Ground-state phase diagram of the hard-core lattice gas on the triangular lattice

The infinite triangular lattice consists of the integer points (x, y), with metric R² = x² + xy + y². Each site has an occupation n = 0 or 1, and H = Σ V nᵢnⱼ − Σ μ nᵢ, counting each pair once, with couplings labelled by symmetry class. No two particles may form a pair of class 1 or 2.

class | R² | example | pairs per site
1 | 1 | (0,0) to (1,0) | 3
2 | 3 | (0,0) to (1,1) | 3
3 | 4 | (0,0) to (2,0) | 3
4 | 7 | (0,0) to (2,1) | 6
5 | 9 | (0,0) to (3,0) | 3

Bound the ground-state energy per site, E₀, for all real V₃, V₄, V₅ and μ.

With spatial averages θ = ⟨n⟩ and P = ⟨nᵢnⱼ⟩, the energy per site is E = −μθ + 3V₃P₃ + 6V₄P₄ + 3V₅P₅. An inequality that holds in every state of a small cluster can be averaged over all the cluster's symmetry images. That makes it a linear constraint on these moments in any configuration, periodic or not. Below, a, b, c, … are the values on a cluster's sites, in order, and brackets give the classes of their pairs.

On the 5-site cluster a (1,−1), b (0,0), c (1,0), d (3,0), e (0,1) [ab, ac, ae, bc, be, ce excluded; cd in class 3; ad, de in 4; bd in 5], the integer N = a+b+c−d+e has ⟨N⟩ = 3θ and ⟨N²⟩ = 5θ − 2P₃ − 4P₄ − 2P₅, so N(N−1) ≥ 0 gives L₁ = θ − P₃ − 2P₄ − P₅ ≥ 0.
On the 8-site cluster a (0,−1), b (1,−1), c (−1,0), d (0,0), e (1,0), f (2,0), g (−1,1), k (0,1) [ab, ac, ad, ae, ag, bc, bd, be, bf, bk, cd, cg, ck, de, dg, dk, ef, eg, ek, fk, gk excluded; ak, bg, ce, df in 3; af, fg in 4; cf in 5], N = a+b+c+d+e+f+g+k has ⟨N⟩ = 8θ and ⟨N²⟩ = 8θ + 8P₃ + 4P₄ + 2P₅, so (N−1)(N−2) ≥ 0 gives L₂ = 1 − 8θ + 4P₃ + 2P₄ + P₅ ≥ 0.
On a (1,−1), b (2,−1), c (0,0), d (1,0), e (2,0), f (0,1), g (1,1), k (2,1), l (0,2), m (1,2) [ab, ac, ad, ae, af, bc, bd, be, bg, cd, cf, cg, de, df, dg, dk, dl, ef, eg, ek, em, fg, fl, fm, gk, gl, gm, kl, km, lm excluded; ag, bf, bk, ce, cl, dm, el, fk in 3; ak, al, bl, bm, ck, cm in 4; am in 5], N = a+b+c+d+e+f+g+k+l+m has ⟨N⟩ = 10θ and ⟨N²⟩ = 10θ + 16P₃ + 12P₄ + 2P₅, so (N−1)(N−2) ≥ 0 gives L₃ = 1 − 10θ + 8P₃ + 6P₄ + P₅ ≥ 0.
On a (1,−1), b (2,−1), c (−1,0), d (0,0), e (1,0), f (2,0), g (−1,1), k (0,1), l (1,1), m (0,2), o (1,2), add these lines, whose means follow the arrows:
  −(c + o) − 2(b + d + e + g + k + l + m) → −16θ
  2(bk + dm + gl) + ce + eo → 8P₃
  2(bg + bm + cm + go) + bc + bo + cl + do → 12P₄
  −(ao + cf) → −2P₅
Over 42 allowed states the least sum is −2, so L₄ = 1 − 8θ + 4P₃ + 6P₄ − P₅ ≥ 0.
On a (0,−1), b (1,−1), c (2,−1), d (−1,0), e (0,0), f (1,0), g (2,0), k (−1,1), l (0,1), m (1,1), o (−1,2), p (0,2) [39 pairs excluded; ac, al, bk, bm, cl, df, do, eg, ep, fo, gp, km in 3; ag, am, ao, bo, bp, cd, ck, cp, dm, dp, gk, go in 4; ap, co, dg in 5], N = a+b+c+d+e+f+g+k+l+m+o+p has ⟨N⟩ = 12θ and ⟨N²⟩ = 12θ + 24P₃ + 24P₄ + 6P₅, so (N−1)(N−2) ≥ 0 gives L₅ = 1 − 12θ + 12P₃ + 12P₄ + 3P₅ ≥ 0.

These, with the obvious P₃ ≥ 0, P₄ ≥ 0 and P₅ ≥ 0, enclose a polytope with 8 vertices. As E is linear, its least value at a vertex bounds E₀ from below.

vertex | k with Lₖ = 0 | θ | P₃ | P₄ | P₅ | E
I | 1 | 0 | 0 | 0 | 0 | 0
II | 1, 2, 4 | 1/4 | 1/4 | 0 | 0 | (3V₃ − μ)/4
III | 1, 2, 3, 4 | 1/6 | 1/18 | 1/36 | 1/18 | (V₃ + V₄ + V₅ − μ)/6
IV | 1, 2, 3 | 1/7 | 0 | 1/14 | 0 | (3V₄ − μ)/7
V | 3, 5 | 1/8 | 0 | 1/24 | 0 | (2V₄ − μ)/8
VI | 1, 3, 4, 5 | 1/9 | 0 | 0 | 1/9 | (3V₅ − μ)/9
VII | 2, 3, 4, 5 | 1/6 | 1/12 | 0 | 0 | (3V₃ − 2μ)/12
VIII | 5 | 1/12 | 0 | 0 | 0 | −μ/12

Periodic structures realize these:
I: the empty lattice.
II: particles only at (0,0), with periods (2,0), (0,2) (4-site 2×2 cell).
III: particles only where 2x − y ≡ 0 mod 6 (6-site cell).
IV: particles only where 2x − y ≡ 0 mod 7 (7-site √7×√7 cell).
V: particles only where 2x − y ≡ 0 mod 8 (8-site cell).
VI: particles only at (0,0), with periods (3,0), (0,3) (9-site 3×3 cell).
VII: particles only at (0,0), (2,0), with periods (2,2), (−2,4) (12-site 2√3×2√3 cell).
VIII: particles only at (0,0), with periods (2,2), (−2,4) (12-site 2√3×2√3 cell).

As all 8 are realized, the bound is always exact. A realized vertex is a ground state wherever no adjacent vertex (in brackets) is lower, for example:
VI: μ ≥ 3V₅ (I), 27V₃ ≥ 12V₅ + 5μ (II), 3V₃ + 3V₄ ≥ 3V₅ + μ (III), 27V₄ ≥ 21V₅ + 2μ (IV), 18V₄ ≥ 24V₅ + μ (V), 9V₃ ≥ 12V₅ + 2μ (VII), μ ≥ 12V₅ (VIII).
VII: 6V₃ ≥ μ (II), 2V₄ + 2V₅ ≥ V₃ (III), 36V₄ + 2μ ≥ 21V₃ (IV), 6V₄ + μ ≥ 6V₃ (V), 12V₅ + 2μ ≥ 9V₃ (VI), μ ≥ 3V₃ (VIII).
VIII: μ ≥ 0 (I), 6V₄ ≥ μ (V), 12V₅ ≥ μ (VI), 3V₃ ≥ μ (VII).

The last table starts from the box in which each moment has its own range, and admits the Lₖ by cluster size. It counts the region's vertices and those that a structure realizes. The searches whose results were kept took 0.1 s, with candidate clusters and inequalities already listed.

inequalities | vertices | realized | relative volume
none | 16 | 1 | 98600
up to 5 sites | 5 | 1 | 2050
up to 8 sites | 5 | 3 | 1.31
up to 10 sites | 7 | 5 | 1.07
up to 11 sites | 7 | 6 | 1.03
up to 12 sites | 8 | 8 | 1.00